A local energy with a node for a sech-type well on the line

(a) A particle on the line has H = −d²/dx² + V with V = −20 sech⁴x (ħ²/2m = 1). E₀ < E₁ < … are its levels among even states. Bound the excited level E₁.
(b) As in (a), with V = −36 sech⁴x.

Bounds are rounded outwards (lower ones down, upper ones up). Gaps and percentages come from the rounded numbers as printed.

(a) Put y = sech²x ∈ (0, 1], so that y′ = −2y tanh x, tanh²x = 1 − y and V = −20y².

Let ξ = P exp(−∫W dx) have one node in x > 0. States that vanish at ξ's node form a subspace of codimension one, on which Barta's argument works on each side, so E₁ ≥ inf U with U = Hξ/ξ = V + W′ − W² + (2WP′ − P″)/P. W is chosen to cancel the pole, and primes mean d/dx.

Take P = y − 9/10 and W = (35y/9) tanh x. Then
  2WP′ − P″ = −4y − 86y²/9 + 140y³/9 = (40y/9 + 140y²/9)(y − 9/10)
  V + W′ − W² = −70y/9 − 1900y²/81 + 1225y³/81
  U = −10y/3 − 640y²/81 + 1225y³/81
  U + 11/6 = 11/6 − 10y/3 − 640y²/81 + 1225y³/81 = (y − 1/2)²(65/9 + 1225y/81) + 1/36 + 35y/324 ≥ 0
so E₁ ≥ −11/6 > −1.84.

Upper bound. The eigenvalues of H on any two-dimensional subspace, its Ritz values, lie above E₀ and E₁ in turn. Take φ = sech x and the orthogonal χ = (y − 2/3)φ. Matrix elements are taken as (g, Hh) = ∫(g′h′ + Vgh). Averaging over the normalized φ², ⟨yⁿ⁺¹⟩/⟨yⁿ⟩ = 2(n + 1)/(2n + 3), so ⟨y⟩ = 2/3, ⟨y²⟩ = 8/15, ⟨y³⟩ = 16/35 and ⟨y⁴⟩ = 128/315. Then
  (φ, Hφ) = ⟨1 − y − 20y²⟩ = 1 − 2/3 − 32/3 = −31/3
  (φ, Hχ) = ⟨−2/3 + 11y/3 + 31y²/3 − 20y³⟩ = −2/3 + 22/9 + 248/45 − 64/7 = −584/315
  (χ, Hχ) = ⟨4/9 − 40y/9 + 37y²/9 + 53y³/3 − 20y⁴⟩ = 4/9 − 80/27 + 296/135 + 848/105 − 512/63 = −356/945
  ‖χ‖² = ⟨4/9 − 4y/3 + y²⟩ = 4/9 − 8/9 + 8/15 = 4/45
The Ritz values solve (E + 31/3)(E + 89/21) = 85264/2205, so E₀ ≤ −51/7 − √((64/21)² + 85264/2205) < −14.21 and E₁ ≤ −51/7 + √((64/21)² + 85264/2205) < −0.36.

So −1.84 ≤ E₁ ≤ −0.36, a gap of 11% of the spacing E₁ − E₀ (14.0). Numerically (uncertified) E₁ ≈ −0.555. On the same scale the lower bound misses it by 9.2%, and the upper by 1.4%.

(b) Put y = sech²x ∈ (0, 1], so that y′ = −2y tanh x, tanh²x = 1 − y and V = −36y².

Take P = y − 14/15 and W = (45y/7) tanh x. Then
  2WP′ − P″ = −4y − 138y²/7 + 180y³/7 = (30y/7 + 180y²/7)(y − 14/15)
  V + W′ − W² = −90y/7 − 2844y²/49 + 2025y³/49
  U = −60y/7 − 1584y²/49 + 2025y³/49
  U + 8 = 8 − 60y/7 − 1584y²/49 + 2025y³/49 = (y − 2/3)²(234/49 + 2025y/49) + 18(y − 4/7)² ≥ 0
so E₁ ≥ −8.

Upper bound. Take φ = sech⁴x and the orthogonal χ = (y − 8/9)φ. Averaging over the normalized φ², ⟨yⁿ⁺¹⟩/⟨yⁿ⟩ = 2(n + 4)/(2n + 9), so ⟨y⟩ = 8/9, ⟨y²⟩ = 80/99, ⟨y³⟩ = 320/429 and ⟨y⁴⟩ = 896/1287. Then
  (φ, Hφ) = ⟨16 − 16y − 36y²⟩ = 16 − 128/9 − 320/11 = −2704/99
  (φ, Hχ) = ⟨−128/9 + 344y/9 + 8y² − 36y³⟩ = −128/9 + 2752/81 + 640/99 − 3840/143 = −7360/11583
  (χ, Hχ) = ⟨1024/81 − 4480y/81 + 452y²/9 + 28y³ − 36y⁴⟩ = 1024/81 − 35840/729 + 36160/891 + 8960/429 − 3584/143 = −1088/9477
  ‖χ‖² = ⟨64/81 − 16y/9 + y²⟩ = 64/81 − 128/81 + 80/99 = 16/891
The Ritz values solve (E + 2704/99)(E + 748/117) = 3385600/150579, so E₀ ≤ −2410/143 − √((13462/1287)² + 3385600/150579) < −28.33 and E₁ ≤ −2410/143 + √((13462/1287)² + 3385600/150579) < −5.36.

So −8.00 ≤ E₁ ≤ −5.36, a gap of 12% of the spacing E₁ − E₀ (22.9). Numerically (uncertified) E₁ ≈ −5.473. On the same scale the lower bound misses it by 11%, and the upper by 0.49%.